Certified correlations of the spin-½ Heisenberg ladder with alternating rungs

Each cell n ∈ ℤ has spins aₙ, bₙ, cₙ and dₙ of length ½ (ħ = 1), and

H = Σₙ [aₙ·cₙ + bₙ·dₙ + cₙ·aₙ₊₁ + dₙ·bₙ₊₁ + 2 aₙ·bₙ + 0.25 cₙ·dₙ].

Bound the mean of O = aₙ·cₙ, averaged over n, in every ground state, and then other correlations.

Bounds, including those on probabilities, are rounded outwards (lower ones down, upper ones up). Widths and probabilities come from the printed bounds.

The spectrum of O runs from −0.75 to 0.25. A matrix-product state of bond dimension χ = 48 has energy at most U = −2.4527 per cell. A ground state of H is a trial state for H + tΣₙO, so if that operator's energy is at least L(t), then t⟨O⟩ ≥ L(t) − U.

For t = 2, that operator is the sum of the translates of

K = 3 a₂·c₂ + b₂·d₂ + c₁·a₂ + d₁·b₂ + 2 a₂·b₂ − 0.25 c₁·d₁ + 0.5 c₂·d₂.

The sectors of K begin at −3.638 for total spin 0, −3.639 for 1, −2.320 for 2 and 2.0625 for 3. So ⟨O⟩ ≥ (−3.639 + 2.4527)/2 ≥ −0.594.

For t = −1, take

K = b₂·d₂ + c₁·a₂ + d₁·b₂ + 2 a₂·b₂ + 0.25 c₁·d₁.

The cluster also holds c₂, which this operator leaves free but the sectors count. The sectors of K begin at −2.295 for total spin 0, −2.295 for 1, −1.646 for 2 and 1.3125 for 3. So ⟨O⟩ ≤ (−2.295 + 2.4527)/(−1) ≤ −0.157.

Averaged over translations, any state's density matrix on the consecutive sites a₁, b₁, c₁, d₁, a₂, b₂, c₂, d₂, a₃, b₃, c₃ (written a₁…c₃) has equal marginals on its first and last seven spins. Minimizing the energy over all such matrices, at round values of t picked with hindsight from the optimization below, gives:

t | L(t) | ⟨O⟩
−1 | −2.247 | ≤ −0.205
−0.5 | −2.334 | ≤ −0.237
−0.2 | −2.4137 | ≤ −0.195
0.2 | −2.5540 | ≥ −0.507
0.5 | −2.683 | ≥ −0.461
1 | −2.933 | ≥ −0.481

With t optimized for each side, and shown rounded, the interval closes as follows. Each row rests on separate certificates, which are not printed. Widths are fractions of the operator's spectral range.

best cluster tried of each length, by L(0) | L(0) | best t (lower, upper) | ⟨O⟩ | width | time
c₁…d₂ | −2.612 | 1.67, −0.98 | −0.591 to −0.157 | 43% | 0.05 s
b₁…d₂ | −2.548 | 1.29, −0.848 | −0.574 to −0.168 | 41% | 0.07 s
a₁…d₂ | −2.542 | 1.095, −0.83 | −0.562 to −0.172 | 39% | 0.1 s
c₁…c₃ | −2.498 | 0.66, −0.61 | −0.507 to −0.209 | 30% | 0.2 s
b₁…c₃ | −2.480 | 0.508, −0.48 | −0.462 to −0.235 | 23% | 0.6 s
a₁…c₃ | −2.480 | 0.5084, −0.469 | −0.459 to −0.239 | 22% | 2 s

Without any U, a₁…c₃ allows −0.75 to 0.25; with U = −1.562 (χ = 1), −0.75 to 0.230; with U = −2.162 (χ = 2), −0.677 to 0.026; with U = −2.402 (χ = 4), −0.531 to −0.159; with U = −2.4487 (χ = 8), −0.467 to −0.230.

The same method bounds other means. The last two columns, from the density matrix that gives L(0) and from the trial state, are uncertified.

operator | spectral range | proved on a₁…c₃ | width | at L(0) | trial state
aₙ·cₙ | 1 | −0.459 to −0.239 | 22% | −0.351 | −0.336
aₙ·bₙ | 1 | −0.564 to −0.399 | 17% | −0.487 | −0.500
cₙ·dₙ | 1 | −0.516 to −0.276 | 24% | −0.405 | −0.433
bₙ·cₙ | 1 | 0.175 to 0.244 | 6.9% | 0.220 | 0.213
bₙ·aₙ₊₁ | 1 | −0.218 to −0.064 | 15% | −0.140 | −0.118
dₙ·cₙ₊₁ | 1 | −0.359 to −0.125 | 23% | −0.241 | −0.196
aₙ·aₙ₊₁ | 1 | 0.081 to 0.197 | 12% | 0.145 | 0.121
cₙ·cₙ₊₁ | 1 | 0.134 to 0.242 | 11% | 0.205 | 0.173
bₙ·cₙ₊₁ | 1 | 0.057 to 0.202 | 15% | 0.152 | 0.095

These averages over n have consequences. The spins aₙ and bₙ are entangled for at least some n, as −0.399 < −0.25, the limit for separable states, and form a singlet with mean probability 64.9 to 81.4%. The spins cₙ and dₙ are entangled for at least some n, as −0.276 < −0.25, and form a singlet with mean probability 52.6 to 76.6%.